Ground-space overlaps and the gap of a 5-state chain with a matrix-product ground state

On an infinite chain with the states |0⟩, |1⟩, |2⟩, |3⟩, |4⟩, Ω has amplitudes ⋯A(s₁)A(s₂)⋯, where
A(0) = [[0,0,0], [0,0,2], [−2,−2,0]]
A(1) = [[0,0,1], [0,0,1], [1,2,0]]
A(2) = [[0,0,2], [0,0,1], [−2,0,0]]
A(3) = [[1,−1,0], [1,1,0], [0,0,−2]]
A(4) = [[0,0,2], [0,0,1], [0,−2,0]]
In H = Σhᵢ, each h projects 2 adjacent sites on the kernel of their density matrix in Ω. Bound the bulk gap Δ.

All bounds are rounded outwards (lower ones down, upper ones up). Percentages come from the printed bounds.

The entries of A(s₁)A(s₂) give the 2-site states that occur in Ω:
(1,1): −2|10⟩ + |11⟩ − 2|12⟩ − 4|20⟩ + 2|21⟩ − 4|22⟩ − 4|40⟩ + 2|41⟩ − 4|42⟩
(1,2): −2|10⟩ + 2|11⟩ − 2|14⟩ − 4|20⟩ + 4|21⟩ − 4|24⟩ − 2|33⟩ − 4|40⟩ + 4|41⟩ − 4|44⟩
(1,3): −2|13⟩ − 4|23⟩ − 2|30⟩ + |32⟩ + |34⟩ − 4|43⟩
(2,1): −4|00⟩ + 2|01⟩ − 4|02⟩ − 2|10⟩ + |11⟩ − 2|12⟩ − 2|20⟩ + |21⟩ − 2|22⟩ + 2|33⟩ − 2|40⟩ + |41⟩ − 2|42⟩
(2,2): −4|00⟩ + 4|01⟩ − 4|04⟩ − 2|10⟩ + 2|11⟩ − 2|14⟩ − 2|20⟩ + 2|21⟩ − 2|24⟩ − 2|40⟩ + 2|41⟩ − 2|44⟩
(2,3): −4|03⟩ − 2|13⟩ − 2|23⟩ + 2|30⟩ + 2|31⟩ + 3|32⟩ + 3|34⟩ − 2|43⟩
(3,1): −4|03⟩ + 3|13⟩ − 2|23⟩ + 4|30⟩ − 2|31⟩ + 4|32⟩ − 2|43⟩
(3,2): |13⟩ + 2|23⟩ + 4|30⟩ − 4|31⟩ + 4|34⟩ − 2|43⟩
(3,3): −4|00⟩ − 4|01⟩ − 6|02⟩ − 6|04⟩ + 4|10⟩ + 3|11⟩ + 4|12⟩ + 4|14⟩ − 2|21⟩ − 4|22⟩ − 4|24⟩ + 4|33⟩ − 4|40⟩ − 2|41⟩ − 2|42⟩ − 2|44⟩
They span 9 of 25 dimensions. Products of length 2 span all 3×3 matrices and 3 sites have exactly 9 zero-energy states. So on any longer stretch those differ only by their end indices, and Ω is the infinite chain's only one.

Lower bounds. Let εₘ be the least nonzero level of m consecutive terms with open ends. Terms more than 1 apart commute, so their products are ≥ 0, and ‖h‖ ≤ 1. Squaring the block and adding its translates, as Knabe did, then gives Δ ≥ (mεₘ − 1)/(m − 1), which no length below makes positive. A semidefinite program also finds a γ for which H² − γH splits into positive m-term pieces and positive distant products, so Δ ≥ γ.
m | largest matrix | εₘ ≥ | unknowns in the program | γ | seconds
2 | 76 | 0.1786 | 88 | fails (≈ −0.28) | 0.1
3 | 353 | 0.1164 | 3618 | 0.0181 | 23

The transfer map E(X) = ΣA(s)XA(s)ᵀ is [[1,−1,−1,1,9], [1,1,−1,−1,5], [1,−1,1,−1,5], [1,1,1,1,7], [9,6,6,12,4]] on X₁₁,X₁₂,X₂₁,X₂₂,X₃₃ and [[−2,2,−3,−2], [−2,−2,−5,−4], [−3,−2,−2,2], [−5,−4,−2,−2]] on X₁₃,X₂₃,X₃₁,X₃₂. From (x + 6)(x + 5)(x + 2)(x − 2)(x − 5)(x⁴ − 6x³ − 213x² + 36x − 532) = 0 its top eigenvalue is λ = 17.89, with left eigenvector L = [[1,0.5536,0], [0.5536,1.149,0], [0,0,1.626]] and right R = [[1,0.5347,0], [0.5347,0.9078,0], [0,0,1.894]]. The next in modulus is −12.12, so the correlation length is 2.57.

Inner products of n-site ground states are entries of Eⁿ, here block by block:
E²: [[81,54,54,112,42], [45,30,26,60,22], [45,26,30,60,22], [67,42,42,84,54], [69,27,27,57,241]]; [[19,6,6,−6], [43,26,34,10], [6,−6,19,6], [34,10,43,26]]
E³: [[679,283,283,589,2221], [359,151,143,313,1193], [359,143,151,313,1193], [721,341,341,715,1827], [2349,1434,1434,2964,2254]]; [[−38,38,−87,−38], [−290,−74,−347,−142], [−87,−38,−38,38], [−347,−142,−290,−74]]
They fix δ = ‖G_XY G_YZ − G_XYZ‖, where G projects on the zero-energy states of adjacent stretches X, Y, Z. Following Fannes, Nachtergaele and Werner, cover the chain by blocks XY of m terms, s = |X| = |Z| sites apart. Each is at least εₘ(1 − G), and those projectors add up to an operator with gap at least 1 − 2δ. Averaging over the s placements gives Δ ≥ (s/m)εₘ(1 − 2δ):
2+1+2 sites: δ ≤ 0.778, no bound
2+2+2 sites: δ ≤ 0.464, Δ ≥ (2/3)·0.1164·0.072 ≥ 0.00558
Nachtergaele's martingale method instead sorts an excitation by the leftmost site Z at which it leaves the ground space. If YZ has n sites and m terms, X is infinite and δ√n < 1, then Δ ≥ εₘ(1 − δ√n)²/m:
∞+2+1 sites: δ ≤ 0.459, δ√3 ≤ 0.796, Δ ≥ 0.1786·0.204²/2 ≥ 0.00371
∞+3+1 sites: δ ≤ 0.303, δ√4 ≤ 0.606, Δ ≥ 0.1164·0.394²/3 ≥ 0.00602

One site has density matrix [[0.275,−0.0775,0.181,0,0.175], [−0.0775,0.168,0.0233,0,0.0144], [0.181,0.0233,0.200,0,0.170], [0,0,0,0.163,0], [0.175,0.0144,0.170,0,0.194]]. A single mode Σₓe^(ikx)(Oₓ − ⟨O⟩)Ω is orthogonal to Ω, so Δ is at most its energy f/S, where f and S are the Fourier sums over all x of ⟨O₀†HOₓ⟩ and of the connected Cₓ = ⟨O₀†Oₓ⟩. Cₓ and S come from unrounded values. The 9 best distinct bounds from the |s⟩⟨t|, with k the best multiple of π/2 or π/3 for each O:
O | ⟨O⟩ | C₀, C₁, C₂ | f | k | S | Δ ≤
|0⟩⟨1| | −0.0775 | 0.162, −0.0494, 0.0301 | 0.1598 − 0.01748 cos k | π | 0.4470 | 0.397
|0⟩⟨3| | 0 | 0.163, −0.0268, 0.0104 | 0.1415 + 0.006059 cos k | π | 0.2472 | 0.548
|1⟩⟨0| | −0.0775 | 0.269, −0.0494, 0.0301 | 0.343 + 0.0117 cos k | π | 0.553 | 0.600
|1⟩⟨4| | 0.0144 | 0.194, −0.0260, 0.0166 | 0.2433 + 0.01403 cos k | π | 0.3509 | 0.654
|2⟩⟨1| | 0.0233 | 0.167, −0.0249, 0.0182 | 0.1936 − 0.006155 cos k | π | 0.3280 | 0.610
|3⟩⟨0| | 0 | 0.275, −0.0268, 0.0104 | 0.231 + 0.00435 cos k | π | 0.359 | 0.632
|3⟩⟨1| | 0 | 0.168, −0.0223, −0.00875 | 0.13350 − 0.071521 cos k | 0 | 0.10326 | 0.601
|3⟩⟨4| | 0 | 0.194, −0.0296, 0.0128 | 0.159 − 0.0160 cos k | π | 0.295 | 0.594
|4⟩⟨1| | 0.0144 | 0.168, −0.0260, 0.0166 | 0.184 − 0.00604 cos k | π | 0.325 | 0.585
Optimizing a plane wave of one tensor that replaces the A's on 1, 2, 3 sites (36, 180, 900 parameters, 8 s) gives Δ ≤ 0.0463, 0.0402, 0.0398 at k = π.

So 0.0181 ≤ Δ ≤ 0.0398, a width of 55% of the upper bound. Overlapping blocks reach 14% of the upper bound, and the martingale method 15%.